Coupled CH₃ tops in 1-methylthymine

In 1-methylthymine (SMILES Cc1cn(C)c(=O)[nH]c1=O), top 1 is a CH₃ on N and top 2 a CH₃ on C. Let φᵢ be top i's angle from the potential's minimum, right-handed about the bond that points out to it. With pᵢ = −i∂/∂φᵢ, yᵢ = 1 − cos 3φᵢ and sᵢ = sin 3φᵢ, the model on the torus is, in cm⁻¹,

H = 5.3p₁² + 5.35p₂² − 0.1p₁p₂ + 47y₁ + 260y₂ − 3s₁s₂.

The potential was fitted to MP2/def2-TZVP energies of relaxed structures (rms error 3 cm⁻¹), and the kinetic terms come from the moments of inertia; the rounded numbers define H. Each pᵢ is conserved modulo 3. Let E(σ₁,σ₂) be the lowest level with pᵢ ≡ σᵢ, and bound E(0,0), E(1,0), E(0,1), E(1,1) and E(1,−1) well enough to order them. All claims are about this model, not about experiment.

Bounds, including derived ones and the separated tops' levels, are rounded outwards (lower ones down, upper ones up), unless marked ≈. The percentage comes from the printed numbers.

First separate the tops, using −0.1p₁p₂ ≥ −0.05(p₁² + p₂²) and −3s₁s₂ ≥ −1.5(s₁² + s₂²). Then H ≥ h₁ + h₂, with h₁ = 5.25p₁² + 47y₁ − 1.5s₁² and h₂ = 5.3p₂² + 260y₂ − 1.5s₂². Plane waves with a bounded tail give their two lowest levels from below: h₁ has 28.651 and 89.31 for σ = 0, and 29.743 and 76.696 for σ = ±1; h₂ has 75.275 and 219.218 for σ = 0, and 75.277 and 219.12 for σ = ±1. The sum of the two tops' lowest levels bounds a sector's lowest level. The smaller sum with one top excited, β, bounds its next level.

sector | separable bound | β
(0,0) | 103.926 | 164.585
(1,0) | 105.018 | 151.971
(0,1) | 103.928 | 164.587
(1,1) | 105.02 | 151.973
(1,−1) | 105.02 | 151.973

Against the upper bound E(0,0) ≤ 105.347524 found below, this is 1.42 too low (1.3% of E(0,0), in 300 ms), whereas the product state closest to the last Ritz vector below gives E(0,0) ≤ 105.3491, 0.0016 higher. Switching on one coupling at a time (uncertified), −0.1p₁p₂ moves the level by −0.00068 and leaves a slack of 0.44; −3s₁s₂ moves the level by −0.0042 and leaves a slack of 0.98.

In waves with pᵢ = σᵢ + 3kᵢ, the diagonal is the kinetic energy plus 307, and the elements for a step in (p₁, p₂) are −23.5 for ±(3, 0), −130 for ±(0, 3), 0.75 for ±(3, 3) and −0.75 for ±(3, −3). Keep |kᵢ| ≤ M. The Ritz vector's mean and variance, evaluated exactly, go into Temple's inequality with β. In the table it first beats the separable bound at M = 3, where it is 105.4006 − 48.462/(164.585 − 105.4006) ≈ 104.582 for E(0,0). Differences between sectors are taken before the levels' bounds are rounded.

M | E(0,0) | E(1,0) − E(0,0) | E(0,1) − E(0,0) | E(1,1) − E(1,−1) | time
1 | [−79, 129] | [−347, 210] | [−231, 211] | [−420, 420] | 8 ms
2 | [90, 108] | [−21, 18] | [−21, 18] | [−28, 28] | 10 ms
3 | [104.58, 105.41] | [0.0, 2.0] | [−1.4, 0.9] | [−1.8, 1.8] | 30 ms
4 | [105.332, 105.349] | [1.088, 1.126] | [−0.032, 0.020] | [−0.046, 0.046] | 60 ms
5 | [105.34738, 105.34753] | [1.1096, 1.1100] | [0.00211, 0.00266] | [−0.0006, 0.0006] | 80 ms
6 | [105.347522, 105.347524] | [1.1098, 1.1099] | [0.0024959, 0.0024989] | [−1.05×10⁻⁵, −0.47×10⁻⁵] | 100 ms
7 | [105.347523, 105.347524] | [1.1098, 1.1099] | [0.0024981, 0.0024982] | [−7.625×10⁻⁶, −7.606×10⁻⁶] | 100 ms
8 | [105.347523, 105.347524] | [1.1098, 1.1099] | [0.0024981, 0.0024982] | [−7.6157×10⁻⁶, −7.6156×10⁻⁶] | 300 ms

The sign of E(1,0) − E(0,0) is fixed at M = 4, the sign of E(0,1) − E(0,0) is fixed at M = 5 and the sign of E(1,1) − E(1,−1) is fixed at M = 6. The last row's bounds also put E(1,0) − E(0,1) in [1.1073, 1.1074] and E(1,1) − E(1,0) in [0.0024942, 0.0024943], so the order in 1-methylthymine is E(0,0) < E(0,1) < E(1,0) < E(1,1) < E(1,−1). The splitting E(1,0) − E(0,0) is 33.270 to 33.274 GHz. For independent tops the splittings would add; here the mean of E(1,±1) departs from that by an amount in [−7.98×10⁻⁸, −7.97×10⁻⁸]. Alone, and uncertified, −0.1p₁p₂ would make E(1,1) − E(1,−1) equal to −7.6×10⁻⁶, and −3s₁s₂ to 8.3×10⁻¹¹.

Gaps and ratios use the printed bounds unless stated. Intermediate decimals and uncertified values are each rounded from full precision. The conclusions use the row M = 8.